Building the Kantorovich potential of three electrons on 11 sites of a Lieb lattice

A finite lattice model has three electrons, at most one per site. The sites are A (0,0), B (1,0), C (2,0), D (3,0), E (4,0), F (3,1), G (1,2), H (2,2), J (3,2), K (4,2), L (3,3):

  A B C D E
        F
    G H J K
        L

The Coulomb pair energy 60/r is rounded to w = 60, 42, 30, 27, 21, 20, 19, 17, 15, 14, 13 at squared distances r² = 1, 2, 4, 5, 8, 9, 10, 13, 16, 18, 20. The mean occupations are ρ = A 0.9, B 0.25, C 0.15, D 0.25, E 0.9, F 0.15, G 0.1, H 0.05, J 0.1, K 0.1, L 0.05. A plan is a mixture of configurations (lists of occupied sites) with these means, and V is the least mean repulsion of any plan. No quantum state with these occupations has less.

The pair energies are
   B  C  D  E  F  G  H  J  K  L
A 60 30 20 15 19 27 21 17 13 14
B    60 30 20 27 30 27 21 17 17
C       60 30 42 27 30 27 21 19
D          60 60 21 27 30 27 20
E             42 17 21 27 30 19
F                27 42 60 42 30
G                   60 30 20 27
H                      60 30 42
J                         60 60
K                            42

Given any potential u on the sites, call a configuration's repulsion minus its sum of u its net energy. If c is the lowest of the 165 net energies, averaging gives V ≥ c + Σ u_i ρ_i. Start from the Fermi–Amaldi potential, 2/3 of Σ_{j≠i} w_ij ρ_j, rounded: u = A 32, B 68, C 67, D 72, E 36, F 66, G 47, H 53, J 54, K 47, L 41. The lowest is BDL, with c = 67 − 68 − 72 − 41 = −114, so V ≥ −114 + 135.65 = 21.65.

If every lowest configuration has at most k electrons in a set S, but ρ(S) > k, raising u on S by δ gains δ(ρ(S) − k), until a fuller configuration ties. Each step scans many sets for an S with a large gain. It lists the configurations that are lowest, then one that ties with them soonest and its present net energy.
1. S = AE has ρ = 1.8 but gets none from BDL. ADJ has 1 there, at 67 − 32 − 72 − 54 = −91, so δ = 23. Now u = (55, 68, 67, 72, 59, 66, 47, 53, 54, 47, 41), c = −114, V ≥ 63.05.
2. S = ABDE has ρ = 2.3 but gets 2 from ADJ, ADK, ADL, BDL. ADE has 3 there, at 95 − 55 − 72 − 59 = −91, so δ = 23. Now u = (78, 91, 67, 95, 82, 66, 47, 53, 54, 47, 41), c = −160, V ≥ 69.95.
3. S = CFG has ρ = 0.4 but gets none from ADE, ADJ, ADK, ADL, BDL. BEG has 1 there, at 67 − 91 − 82 − 47 = −153, so δ = 7. Now u = (78, 91, 74, 95, 82, 73, 54, 53, 54, 47, 41), c = −160, V ≥ 72.75.
4. S = AEFGHJKL has ρ = 2.35 but gets at most 2 from ADE, ADJ, ADK, ADL, BDL, BEG. AEF has 3 there, at 76 − 78 − 82 − 73 = −157, so δ = 3. Now u = (81, 91, 74, 95, 85, 76, 57, 56, 57, 50, 44), c = −166, V ≥ 73.8.
5. S = AB has ρ = 1.15 but gets 1 from ADE, ADJ, ADK, ADL, AEF, BEG. ABE has 2 there, at 95 − 81 − 91 − 85 = −162, so δ = 4. Now u = (85, 95, 74, 95, 85, 76, 57, 56, 57, 50, 44), c = −170, V ≥ 74.4.
6. S = CEHJKL has ρ = 1.35 but gets 1 from ABE, ADE, ADJ, ADK, ADL, AEF, BEG. ACE has 2 there, at 75 − 85 − 74 − 85 = −169, so δ = 1. Now u = (85, 95, 75, 95, 86, 76, 57, 57, 58, 51, 45), c = −171, V ≥ 74.75.
7. S = AEGJKL has ρ = 2.15 but gets 2 from ABE, ACE, ADE, ADJ, ADK, ADL, AEF, AEH, BEG, BEJ. AEJ has 3 there, at 59 − 85 − 86 − 58 = −170, so δ = 1. Now u = (86, 95, 75, 95, 87, 76, 58, 57, 59, 52, 46), c = −173, V ≥ 74.9.
8. S = EKL has ρ = 1.05 but gets at most 1 from ABE, ACE, ADE, ADJ, ADK, ADL, AEF, AEH, AEJ, BEG, BEJ. BEL has 2 there, at 56 − 95 − 87 − 46 = −172, so δ = 1. Now u = (86, 95, 75, 95, 88, 76, 58, 57, 59, 53, 47), c = −174, V ≥ 74.95.
9. S = AEGKL has ρ = 2.05 but gets at most 2 from ABE, ACE, ADE, ADK, ADL, AEF, AEH, AEJ, BEG, BEJ, BEL. AEG has 3 there, at 59 − 86 − 88 − 58 = −173, so δ = 1. Now u = (87, 95, 75, 95, 89, 76, 59, 57, 59, 54, 48), c = −176, V ≥ 75.

The lowest configurations can now be mixed into ρ, and such a plan attains the bound:
probability | configuration | repulsion | sum of u
0.15 | ABE | 60 + 15 + 20 = 95 | 271
0.15 | ACE | 30 + 15 + 30 = 75 | 251
0.15 | ADE | 20 + 15 + 60 = 95 | 271
0.15 | AEF | 15 + 19 + 42 = 76 | 252
0.1 | ADK | 20 + 13 + 27 = 60 | 236
0.1 | AEJ | 15 + 17 + 27 = 59 | 235
0.05 | AEG | 15 + 27 + 17 = 59 | 235
0.05 | AEH | 15 + 21 + 21 = 57 | 233
0.05 | BEG | 20 + 30 + 17 = 67 | 243
0.05 | BEL | 20 + 17 + 19 = 56 | 232
Hence V = 0.15·95 + 0.15·75 + 0.15·95 + 0.15·76 + 0.1·60 + 0.1·59 + 0.05·59 + 0.05·57 + 0.05·67 + 0.05·56 = 75, which is 26.59 below the mean field, Σ_{i<j} w_ij ρ_i ρ_j ≈ 101.59. Relative to that 26.59, the gap was 201% initially, 19% after step 2, 2.3% after step 5, 0.38% after step 7 and 0.19% after step 8.

An error in the potential leaves the bound valid, at this price:
change | a lowest configuration | change in c | change in Σ u_i ρ_i | loss
u_A + 5 | ABE | −5 | 4.5 | 0.5
u_A − 5 | BEG | 0 | −4.5 | 4.5
u_B + 5 | ABE | −5 | 1.25 | 3.75
u_B − 5 | ACE | 0 | −1.25 | 1.25
u_C + 5 | ACE | −5 | 0.75 | 4.25
u_C − 5 | ABE | 0 | −0.75 | 0.75
u_G + 5 | AEG | −5 | 0.5 | 4.5
u_G − 5 | ABE | 0 | −0.5 | 0.5